Closed walks for free fermions on an infinite decorated chain of five sites per cell

Each site has one fermion mode, and the number of particles is free. H is the sum of h over all shifts of the site numbers by multiples of 5. Enclose the ground-state energy per cell, e₀, for
  (a) h = (−c₁†c₂ − c₁†c₇ − c₂†c₃ − c₂†c₄ − c₃†c₅ − c₄†c₉ + h.c.)
  (b) h = (−c₁†c₂ − c₁†c₇ − 2c₂†c₃ − 2c₂†c₄ − 2c₃†c₅ − c₄†c₉ + h.c.)
  (c) h = (−c₁†c₂ − 2c₁†c₇ − 2c₂†c₃ + c₂†c₄ − 2c₃†c₅ − c₄†c₉ + h.c.) − c₁†c₁ − c₂†c₂ + c₃†c₃ + c₄†c₄ + c₅†c₅

Bounds, including intermediate ones, are rounded outwards (lower ones down, upper ones up). Percentages come from the rounded numbers as printed.

(a) Let T be the one-particle matrix, with traces per cell. Filling its negative levels gives e₀ = (tr T − S)/2, with S = tr |T|. S is bounded through the traces of powers of T, which are sums over closed walks. Here tr T = 0. Applied to each site's unit vector, T, T² and T³ give the nonzero amplitudes (with × marking repeats)
  site 1: {−1 ×2}, {1 ×6, 2}, {−5 ×2, −1 ×8}
  site 2: {−1 ×4}, {1 ×5, 4}, {−6, −5 ×3, −1 ×10}
  site 3: {−1 ×2}, {1 ×3, 2}, {−5, −2, −1 ×4}
  site 4: {−1 ×3}, {1 ×7, 3}, {−6, −5 ×2, −1 ×13}
  site 5: {−1}, {1 ×2}, {−2, −1 ×3}
Their squared norms add up to tr T² = 2 + 4 + 2 + 3 + 1 = 12, tr T⁴ = 10 + 21 + 7 + 16 + 2 = 56 and tr T⁶ = 58 + 121 + 33 + 99 + 7 = 318. By Hölder's inequality, √((tr T²)³/tr T⁴) ≤ S ≤ √(n tr T²) for n sites. That is √(12³/56) ≤ S ≤ √(5·12), or 5.5549 ≤ S ≤ 7.7460.

By the rows' sums of absolute values, every level has a size x between 0 and 4. Sum over the levels a polynomial that is nonnegative there, and whose only odd power is x:
  (2x − 3)²(4 − x)(x + 7) = −4x⁴ + 139x² − 363x + 252, so S ≤ (−4·56 + 139·12 + 252·5)/363 = 2704/363 ≤ 7.4491
  (2x² − 7x + 5)²(4x² + 28x + 59) = 16x⁶ − 272x⁴ + 2211x² − 3430x + 1475, so S ≤ (16·318 − 272·56 + 2211·12 + 1475·5)/3430 ≤ 6.9280
  x(x − 2)²(4 − x)(x² + 8x + 18) = −x⁶ + 26x⁴ − 232x² + 288x, so S ≥ (318 − 26·56 + 232·12)/288 = 823/144 ≥ 5.7152
Finally, e₀ = −S/2.

Hence −3.4640 ≤ e₀ ≤ −2.8576, a gap of 21% of the upper bound's depth below the spectrum's mean (at 0). A grid of wavevectors gives −3.332 (uncertified).

(b) Here tr T = 0. Applied to each site's unit vector, T, T² and T³ give the nonzero amplitudes
  site 1: {−1 ×2}, {1 ×2, 2 ×5}, {−11 ×2, −4 ×2, −2 ×4, −1 ×2}
  site 2: {−2 ×2, −1 ×2}, {1 ×2, 2 ×2, 4, 10}, {−28, −24, −11 ×2, −4 ×2, −2 ×6, −1 ×2}
  site 3: {−2 ×2}, {2 ×2, 4, 8}, {−28, −16, −4 ×2, −2 ×2}
  site 4: {−2, −1 ×2}, {1 ×2, 2 ×4, 4, 6}, {−24, −11 ×2, −8, −4 ×2, −2 ×8, −1 ×2}
  site 5: {−2}, {4 ×2}, {−16, −8, −4 ×2}
So tr T² = 2 + 10 + 8 + 6 + 4 = 30, tr T⁴ = 22 + 126 + 88 + 70 + 32 = 338 and tr T⁶ = 292 + 1660 + 1080 + 948 + 352 = 4332. By Hölder's inequality, √(30³/338) ≤ S ≤ √(5·30), or 8.9376 ≤ S ≤ 12.2475.

Now x ≤ 6:
  (x − 2)²(6 − x)(x + 10) = −x⁴ + 72x² − 256x + 240, so S ≤ (−338 + 72·30 + 240·5)/256 = 1511/128 ≤ 11.8047
  (x² − 5x + 5)²(x² + 10x + 30) = x⁶ − 35x⁴ + 575x² − 1250x + 750, so S ≤ (4332 − 35·338 + 575·30 + 750·5)/1250 = 10.8016
Finally, e₀ = −S/2.

Hence −5.4008 ≤ e₀ ≤ −4.4688, a gap of 21% of the upper bound's depth below the spectrum's mean (at 0). A grid of wavevectors gives −5.171.

(c) Here tr T = 1. Applied to each site's unit vector, T, T² and T³ give the nonzero amplitudes
  site 1: {−2, −1 ×2}, {−2, −1, 2 ×4, 4 ×2, 6}, {−28, −17, −16, −8, −6 ×2, −4 ×3, −2 ×2, 1, 2, 3 ×2}
  site 2: {−2 ×2, −1 ×2, 1}, {−1 ×2, 2 ×3, 4 ×2, 11}, {−30, −28, −21, −17, −7 ×2, −4 ×3, −2, 1 ×4, 4, 13}
  site 3: {−2 ×2, 1}, {−4, −2, 2, 4, 9}, {−30, −22, −4 ×3, −2 ×2, 2 ×2, 17}
  site 4: {−1 ×2, 1 ×2}, {−2 ×4, −1 ×3, 1 ×2, 4}, {−8 ×2, −2, −1 ×2, 1 ×5, 2 ×3, 3 ×4, 4, 8, 13}
  site 5: {−2, 1}, {−4, 4, 5}, {−22, −8, −4, 4 ×2, 13}
So tr T² = 6 + 11 + 9 + 4 + 5 = 35, tr T⁴ = 89 + 167 + 121 + 37 + 57 = 471 and tr T⁶ = 1544 + 2753 + 1737 + 436 + 765 = 7235. By Hölder's inequality, √(35³/471) ≤ S ≤ √(5·35), or 9.5409 ≤ S ≤ 13.2288.

Now x ≤ 7:
  (2x − 5)²(7 − x)(x + 12) = −4x⁴ + 411x² − 1805x + 2100, so S ≤ (−4·471 + 411·35 + 2100·5)/1805 ≤ 12.7430
  (x² − 5x + 5)²(x² + 10x + 30) = x⁶ − 35x⁴ + 575x² − 1250x + 750, so S ≤ (7235 − 35·471 + 575·35 + 750·5)/1250 = 117/10 = 11.7
Finally, e₀ = (1 − S)/2.

Hence −5.35 ≤ e₀ ≤ −4.2704, a gap of 23% of the upper bound's depth below the spectrum's mean (at 1/2). A grid of wavevectors gives −5.084.